Effective mass along ∇z from the ground state's density, in an orthorhombic lattice with space group P2₁2₁2₁

In the infinite continuum, H = −∇² + (∇²√ρ)/√ρ has ground state √ρ, where

ρ = 1 + 0.4 C₁ − 0.4 C₂ − 0.6 C₃ + 0.4 C₄
C₁ = sin x cos y
C₂ = cos x sin z
C₃ = sin y cos z
C₄ = sin x sin y sin z

The coordinates are the phases of the reciprocal basis vectors, in which ∇² = ∂x² + 1.5∂y² + 2∂z². For small k along ∇z the lowest band is φ|k|². Bound φ = m/m*, which is also a mean-field condensate's superfluid fraction at this density.

Bounds are rounded outwards (lower ones down, upper ones up). Percentages come from the printed numbers.

For periodic u, the state √ρ exp(iκ(z + u)) has energy κ²J, where J = ⟨ρ|∇(z + u)|²⟩ is a mean over the cell. The best u is exact to order κ², so φ = min J/2. Subdividing the cell proves 0.1 ≤ ρ ≤ 1.9, so φ ≥ 0.1. By Cauchy–Schwarz, any conserved current also gives a lower bound. A uniform one gives φ ≥ 1/⟨1/ρ⟩ ≥ 0.74, and straight streamlines (Leggett) the mean of each line's harmonic mean, φ ≥ 0.82. At fixed z, ρ averages to 1, so no u(z) improves on φ ≤ 1.

Any u has a residual r = ∇·ρ∇(z + u), and correcting it would lower J by exactly ⟨r (−∇·ρ∇)⁻¹ r⟩. Replacing ρ there by its extremes puts the minimum between J − R/0.1 and J − R/1.9, where R = ⟨r (−∇²)⁻¹ r⟩. These 18 waves are needed, with −∇²f = tf:

wave | t | mean square
f₁ = cos x cos z | 3 | 1/4
f₂ = sin y sin z | 3.5 | 1/4
f₃ = sin x sin y cos z | 4.5 | 1/8
f₄ = sin x | 1 | 1/2
f₅ = cos x sin y | 2.5 | 1/4
f₆ = sin x cos 2y | 7 | 1/4
f₇ = sin 2x cos y cos z | 7.5 | 1/8
f₈ = sin 2y cos z | 8 | 1/4
f₉ = sin 2z | 8 | 1/2
f₁₀ = sin x sin 2y sin z | 9 | 1/8
f₁₁ = sin x cos 2z | 9 | 1/4
f₁₂ = cos x sin y cos 2z | 10.5 | 1/8
f₁₃ = cos 2x sin 2y cos z | 12 | 1/8
f₁₄ = cos 2x sin 2z | 12 | 1/4
f₁₅ = sin 2x sin y sin 2z | 13.5 | 1/8
f₁₆ = cos 2y sin 2z | 14 | 1/4
f₁₇ = sin x cos 2y cos 2z | 15 | 1/8
f₁₈ = cos 2x cos 2y sin 2z | 18 | 1/8

∇z·∇C₁ = 0, ∇z·∇C₂ = 2 f₁, ∇z·∇C₃ = −2 f₂ and ∇z·∇C₄ = 2 f₃. So u = 0 has r = −0.8 f₁ + 1.2 f₂ + 0.8 f₃ and R = 0.8²×(1/4)/3 + 1.2²×(1/4)/3.5 + 0.8²×(1/8)/4.5 ≈ 0.1740, giving 0.130 ≤ φ ≤ 0.955, which gains nothing from below. Next vary u in f₁, f₂ and f₃.

−∇·(C₁∇f₁) = 2 f₇
−∇·(C₂∇f₁) = f₉ + (3/2) f₁₄
−∇·(C₃∇f₁) = (1/2) f₅ + (5/2) f₁₂
−∇·(C₄∇f₁) = (3/2) f₁₅
−∇·(C₁∇f₂) = (5/2) f₁₀
−∇·(C₂∇f₂) = (3/4) f₅ − (11/4) f₁₂
−∇·(C₃∇f₂) = f₉ − (7/4) f₁₆
−∇·(C₄∇f₂) = −(3/4) f₆ − f₁₁ + (7/4) f₁₇
−∇·(C₁∇f₃) = (5/4) f₈ − (7/4) f₁₃
−∇·(C₂∇f₃) = (15/8) f₁₅
−∇·(C₃∇f₃) = (1/4) f₄ − f₆ + (5/4) f₁₁ − 2 f₁₇
−∇·(C₄∇f₃) = (1/2) f₉ − (3/4) f₁₄ − (7/8) f₁₆ + (9/8) f₁₈

With coefficients c₁, c₂ and c₃, J = 2 + 0.4 c₁ − 0.6 c₂ − 0.2 c₃ + 0.75 c₁² + 0.875 c₂² + 0.5625 c₃². Near its minimum, u = −0.27 f₁ + 0.34 f₂ + 0.18 f₃ has J ≈ 1.8261 and
r = 0.01 f₁ + 0.01 f₂ − 0.01 f₃ + 0.027 f₄ + 0.021 f₅ − 0.006 f₆ + 0.216 f₇ − 0.09 f₈ + 0.06 f₉ − 0.34 f₁₀ + 0.271 f₁₁ − 0.779 f₁₂ + 0.126 f₁₃ − 0.108 f₁₄ + 0.297 f₁₅ − 0.294 f₁₆ − 0.454 f₁₇ − 0.081 f₁₈.
Then R ≈ 0.0171 (its largest parts being 42% from f₁₂, 12% from f₁₁ and 10% from f₁₇), so 0.827 ≤ φ ≤ 0.909. The best u has the symmetry of ∇z·∇ρ, and all such waves up to a cutoff give:

symmetrized waves in u | J/2 ≤ | φ ≥ | φ ≤ | width/(1 − φ) | time
7 with t ≤ 4.5 | 0.913 | 0.829 | 0.909 | 81% | 1 ms
18 with t ≤ 9 | 0.911 | 0.845 | 0.907 | 63% | 1 ms
40 with t ≤ 16.5 | 0.904 | 0.890 | 0.903 | 13% | 5 ms
88 with t ≤ 27 | 0.9022 | 0.8982 | 0.9020 | 3.9% | 2 ms
195 with t ≤ 46.5 | 0.90161 | 0.90093 | 0.90158 | 0.66% | 4 ms
431 with t ≤ 79.5 | 0.901507 | 0.901422 | 0.901502 | 0.081% | 47 ms

So 1.109259 ≤ m*/m ≤ 1.109359. Second order in ρ − 1 gives 1 − 0.1740/2, which is provably too high, by about 12% of 1 − φ. Along ∇x, φ lies in [0.9625, 0.9626], so that direction is lighter. Along ∇y, φ lies in [0.9223, 0.9224], so that direction is lighter.

Changing the modulation gives:

ρ | second order | certified φ
1 + 0.2 C₁ − 0.2 C₂ − 0.3 C₃ + 0.2 C₄ | 0.9783 | [0.9776, 0.9777]
1 − 0.4 C₂ − 0.6 C₃ + 0.4 C₄ | 0.9130 | [0.9038, 0.9040]
1 + 0.4 C₁ − 0.6 C₃ + 0.4 C₄ | 0.9397 | [0.9335, 0.9336]
1 + 0.4 C₁ − 0.4 C₂ + 0.4 C₄ | 0.9644 | [0.9623, 0.9624]
1 + 0.4 C₁ − 0.4 C₂ − 0.6 C₃ | 0.9219 | [0.9136, 0.9137]